A stack of six layers of electrons

Fermions with the Coulomb interaction fill parallel planes, each with density 1/(πr_s²) and a neutralizing background in that plane, with no tunnelling. In Hartree units, we bound the ground-state energy per particle, ε, for d = 6, 15 and 40.

Layer | Height z | Charge | r_s | Flavours | Principal masses
1 | 0 | −1 | 15 | 2 | 1
2 | d | −1 | 30 | 2 | 1
3 | 2d | −1 | 30 | 2 | 1, 9
4 | 3d | −1 | 15 | 1 | 5
5 | 4d | −1 | 20 | 1 | 1, 4
6 | 5d | −1 | 20 | 2 | 1, 5

Bounds on ε are rounded outwards (lower ones down, upper ones up). Gaps and the trial's gain come from the printed numbers.

A layer with ν flavours has kinetic energy at least t = 1/(ν m r_s²), and its Fermi sea has the exchange energy −8/(3π√ν r_s), with m the masses' geometric mean and exchange reduced by the ellipse. From above, each layer is independently a sea, a polarized sea or a crystal (a polarized determinant of Gaussians on a triangular lattice). Let x be its share of the particles.

Layer | Share x | t | Exchange | Best state | Kinetic | Potential
1 | 16/58 | 0.002222 | −0.0400 | crystal | 0.00890 | −0.06627
2 | 4/58 | 0.000556 | −0.0200 | crystal | 0.00308 | −0.03426
3 | 4/58 | 0.000185 | −0.0186 | crystal | 0.00202 | −0.03470
4 | 16/58 | 0.000889 | −0.0566 | crystal | 0.00339 | −0.07004
5 | 9/58 | 0.001250 | −0.0412 | crystal | 0.00433 | −0.05139
6 | 9/58 | 0.000559 | −0.0288 | crystal | 0.00415 | −0.05139
So Σxt = 0.001190 and ε ≤ −0.0532.

From below (Onsager, Lieb–Narnhofer), smear each charge of layer i, and its background, over a ball of radius Rᵢ, and let zᵢⱼ be the layers' distances. By Newton's theorem that can only lower repulsion. The smeared energy is positive, once the self-energies 3x/(5R) are added. A sheet's potential is −2πn|z|, so unsmearing the backgrounds costs xᵢ⟨|zᵢⱼ + h − h′| − zᵢⱼ⟩/r_s,j² for each ordered pair of layers, h and h′ being heights in their balls. Within a layer that's 18xR/(35r_s²). For hollow shells 3/5 and 18/35 become 1/2 and 2/3.

d = 6 | 1 | 2 | 3 | 4 | 5 | 6
R | 13.9 | 13 | 12.3 | 11.8 | 12.1 | 13.7
R/r_s | 0.93 | 0.43 | 0.41 | 0.79 | 0.61 | 0.69
self-energy | 0.011908 | 0.003183 | 0.003364 | 0.014027 | 0.007694 | 0.006796
own background | 0.008765 | 0.000512 | 0.000485 | 0.007440 | 0.002414 | 0.002733
The overlap 4–5 (11.8 + 12.1 > 6) costs 0.002583, 5–6 (12.1 + 13.7 > 6) costs 0.001749, 1–2 (13.9 + 13 > 6) costs 0.001513, 3–4 (12.3 + 11.8 > 6) costs 0.001172 and 4–6 (11.8 + 13.7 > 12) costs 0.000596. The remaining overlaps 1–3, 1–4, 1–5, 2–3, 2–4, 2–5, 2–6, 3–5 and 3–6 together cost 0.001071. So ε ≥ 0.001190 − 0.046972 − 0.022349 − 0.008684, which certifies −0.0769.

d = 15 | 1 | 2 | 3 | 4 | 5 | 6
R | 15.5 | 18.5 | 18.6 | 14.5 | 15.7 | 18.2
R/r_s | 1.0 | 0.62 | 0.62 | 0.97 | 0.79 | 0.91
self-energy | 0.010679 | 0.002237 | 0.002225 | 0.011415 | 0.005930 | 0.005116
own background | 0.009773 | 0.000729 | 0.000733 | 0.009143 | 0.003132 | 0.003631
The overlap 5–6 (15.7 + 18.2 > 15) costs 0.000564, 4–5 (14.5 + 15.7 > 15) costs 0.000557, 1–2 (15.5 + 18.5 > 15) costs 0.000453, 3–4 (18.6 + 14.5 > 15) costs 0.000404 and 2–3 (18.5 + 18.6 > 15) costs 0.000163. The remaining overlaps 1–3, 2–4, 3–5 and 4–6 together cost less than 0.000001. So ε ≥ 0.001190 − 0.037602 − 0.027141 − 0.002142, which certifies −0.0657.

d = 40 | 1 | 2 | 3 | 4 | 5 | 6
R | 16.2 | 30.7 | 30.7 | 16.2 | 21.6 | 21.6
R/r_s | 1.1 | 1.0 | 1.0 | 1.1 | 1.1 | 1.1
self-energy | 0.010217 | 0.001348 | 0.001348 | 0.010217 | 0.004310 | 0.004310
own background | 0.010215 | 0.001210 | 0.001210 | 0.010215 | 0.004309 | 0.004309
The overlap 2–3 (30.7 + 30.7 > 40) costs 0.000023, 1–2 (16.2 + 30.7 > 40) costs 0.000001 and 3–4 (30.7 + 16.2 > 40) costs 0.000001. The remaining overlap 5–6 costs less than 0.000001. So ε ≥ 0.001190 − 0.031750 − 0.031468 − 0.000026, which certifies −0.0621.

ε ≥ | d = 6 | d = 15 | d = 40
equal shells | −0.0808 (R = 10.1) | −0.0689 (R = 12.7) | −0.0660 (R = 14.9)
unequal shells | −0.0804 | −0.0685 | −0.0646
unequal balls | −0.0769 | −0.0657 | −0.0621
best gap/0.0544, the trial's gain over Σxt | 44% | 23% | 16%